Weighted clusters for the transverse-field Ising ferromagnet on the rhombus-decorated diamond lattice, h = 3

Spins 1/2 with Pauli matrices X, Y, Z sit on the infinite diamond lattice with every bond replaced by two paths of two bonds. Its 3D cell has ten sites (A1, A2, B1 to B8), and B7(0,0,−1) is B7 shifted by (0,0,−1) cells. Each cell's 16 bonds are equivalent, with J = −1: A1–B1, A1–B2, A1–B3, A1–B4, A1–B5, A1–B6, A1–B7(0,0,−1), A1–B8(0,1,0), A2–B1, A2–B2, A2–B3(0,−1,0), A2–B4(0,0,1), A2–B5(−1,0,0), A2–B6(−1,0,0), A2–B7, A2–B8.
H = Σ J ZᵢZⱼ − h Σ Xᵢ counts each bond once, with h = 3. Bound the ground-state energy per site, e.

Bounds are rounded outwards (lower ones down, upper ones up), and a tiny safety margin can shift even round values. Gaps and percentages come from the printed numbers.

Let z be the mean of ⟨ZZ⟩ over the bonds and x(A), x(B) those of ⟨X⟩ over each letter's sites. Then e = −1.6 z − 0.6 x(A) − 2.4 x(B). A site's X term anticommutes with its half of its bonds, of norm 4 at an A site and 1 at a B site. Their squares add, so e ≥ −(1/5)√(3² + 4²) − (4/5)√(3² + 1²) ≥ −3.5299.

Any state bounds e from above. These repeat a unit along the given cell vectors, perhaps with commuting or disjoint gates on top, so that interval arithmetic can evaluate them on the infinite lattice.
optimized unit | repeated by | e ≤
ten unentangled spins | (1,0,0) (0,1,0) (0,0,1) | −3.0805
ten spins with 16 commuting gates exp(−iθSᶻSᶻ), one a bond, in local axes | (1,0,0) (0,1,0) (0,0,1) | −3.1323
one 11-site and one 9-site cluster | (1,0,0) (0,1,2) (0,1,0) | −3.1089
one 10-site cluster joined by two 4-site gates | (1,0,0) (0,1,0) (0,0,1) | −3.1380

For Anderson's cluster bound, spread one cell's total couplings, −16 for z, −6 for x(A) and −24 for x(B), over the matching terms in a cluster, to make an operator W. Averaged over its symmetry copies, ⟨W⟩ = 10e in the ground state, so e ≥ λ/10 for its lowest eigenvalue λ. The weights can be tuned, and other terms added with weights that cancel over equivalent places, since neither changes that average. These are six of 36 clusters tried with tuned weights, each the best trade-off of bound and simplicity in its size range, except II, picked as a weaker contrast:
I, a square: A1, B1, A2, B2
II, A1 with four of its eight neighbours: A1, B1, B4, B6, B8(0,1,0)
III, A1 with five of its eight neighbours and one further site: A1, B1, B2, B3, B5, B7(0,0,−1), A2
IV, A1 with seven of its eight neighbours and one further site: A1, B1, B3, B5, B7(0,0,−1), B4, B6, B8(0,1,0), A2
V, A1 with seven of its eight neighbours and three further sites: A1, B1, B3, B5, B7(0,0,−1), B4, B6, B8(0,1,0), A2(1,0,0), A2(0,1,0), A2(0,0,−1)
VI, A1 with its eight neighbours and four further sites: A1, B1, B2, B3, B4, B5, B6, B7(0,0,−1), B8(0,1,0), A2, A2(1,0,0), A2(0,1,0), A2(0,0,−1)

The table has certified lower bounds on e, with the number of free weights in brackets. The gap is from a row's best bound to the best trial state's energy, relative to that energy's magnitude, 3.1380.
cluster | sites | bonds | equal weights | tuned weights | added pair terms | added three-site terms | gap | seconds
I | 4 | 4 | −3.2484 | none free | none free | none free | 3.5% | <0.1
II | 5 | 4 | −3.2792 | none free | none free | none free | 4.5% | <0.1
III | 7 | 7 | −3.2590 | −3.2085 (7) | −3.2075 (18) | −3.2075 (50) | 2.2% | 0.5
IV | 9 | 8 | −3.2712 | −3.1917 (6) | −3.1883 (24) | −3.1883 (104) | 1.6% | 2
V | 11 | 13 | −3.2277 | −3.1748 (7) | −3.1717 (30) | −3.1710 (190) | 1.1% | 44
VI | 13 | 16 | −3.2186 | −3.1642 (2) | −3.1640 (4) | not run | 0.83% | 5
On VI, tuned weights close 67% of the gap from −3.2186 and added pair terms 0.25%. The 4 sites of I beat the 5 of II by 0.0308.

Number the sites of V from 1 to 11. Each row's terms share its weight evenly.
for | terms | equal weight | mean in a ground state of that W | tuned weight
z | 1–2 | −16/13 | 0.272 | −1.1
z | 1–3, 1–4, 1–5 | −48/13 | 0.337 | −5.3
z | 1–6, 1–7, 1–8 | −48/13 | 0.337 | −5.4
z | 3–10, 4–9, 5–11 | −48/13 | 0.316 | −2.1
z | 6–11, 7–9, 8–10 | −48/13 | 0.316 | −2.1
x(A) | 1 | −1.5 | 0.694 | −5.4
x(A) | 9, 10, 11 | −4.5 | 0.893 | −0.6
x(B) | 2 | −24/7 | 0.961 | −1.1
x(B) | 3, 4, 5 | −72/7 | 0.912 | −11.4
x(B) | 6, 7, 8 | −72/7 | 0.912 | −11.5
Equal weights let x(A) be 0.694 on site 1 but 0.893 on the equivalent site 9. Tuning gives these two terms the weights −5.4 and −0.20, and both means become 0.815 in a mixture of the tuned W's lowest states. With these rounded weights, interval Cholesky factorization proves W ≥ −31.7477, so e ≥ −3.1748.

That optimum still tells apart operators that the lattice makes equivalent. Added terms equalize the set below, the best of up to four tried, using two of the 23 further free weights.
added terms | mean beforehand | weight
Y₂Y₉, Y₂Y₁₀, Y₂Y₁₁ | −0.063 | −0.48
Y₃Y₉, Y₅Y₉, Y₄Y₁₀, Y₅Y₁₀, Y₃Y₁₁, Y₄Y₁₁ | −0.019 | 0.24
Y₆Y₉, Y₈Y₉, Y₆Y₁₀, Y₇Y₁₀, Y₇Y₁₁, Y₈Y₁₁ | −0.019 | 0.24
The ten earlier weights are now −0.87, −5.36, −5.38, −2.19, −2.2, −5.38, −0.62, −0.42, −11.77, −11.81. With this rounding, W ≥ −31.7315, so e ≥ −3.1732, a gain of 0.0016. The table's −3.1717 comes from a separate certificate, with all 30 free weights tuned to seven decimals.

The best lower bound is the table's entry for VI with added pair terms, whose certificate isn't printed. So −3.1640 ≤ e ≤ −3.1380, which is 0.0575 to 0.0835 below the unentangled state's −3.0805. Quantum Monte Carlo on 640 sites at temperature 1/10 gives an uncertified −3.1469 ± 0.0008, 66% of the way from the lower bound to the upper.
uncertified mean | optimum of cluster VI | best trial state | difference × coefficient in e
z | 0.2668 | 0.2291 | 0.0603
x(A) | 0.8110 | 0.8266 | −0.0094
x(B) | 0.9377 | 0.9481 | −0.0250
The last column adds up to 0.0259, which differs from cluster VI's gap of 0.0260 owing to rounding.

Retuning cluster V, without added terms, at other values of h gives these bounds, beside its uncertified means:
h | e ≥ | z | x(A) | x(B)
0 | −1.6001 | 1.00 | 0.00 | 0.00
1 | −1.8034 | 0.88 | 0.14 | 0.45
2 | −2.3504 | 0.60 | 0.44 | 0.76
4 | −4.1179 | 0.17 | 0.92 | 0.97
5 | −5.0906 | 0.12 | 0.95 | 0.99
7 | −7.0627 | 0.08 | 0.98 | 0.99
Used as a trial state at another h, the original ground state has energy e + (−0.2 x(A) − 0.8 x(B))(h − 3), which can't be below that row's bound. Since e ≤ −3.1380, h = 5 gives 0.2 x(A) + 0.8 x(B) ≤ (−5.0906 + 3.1380)/(−2) ≤ 0.977 and h = 2 gives 0.2 x(A) + 0.8 x(B) ≥ (−2.3504 + 3.1380)/1 ≥ 0.787.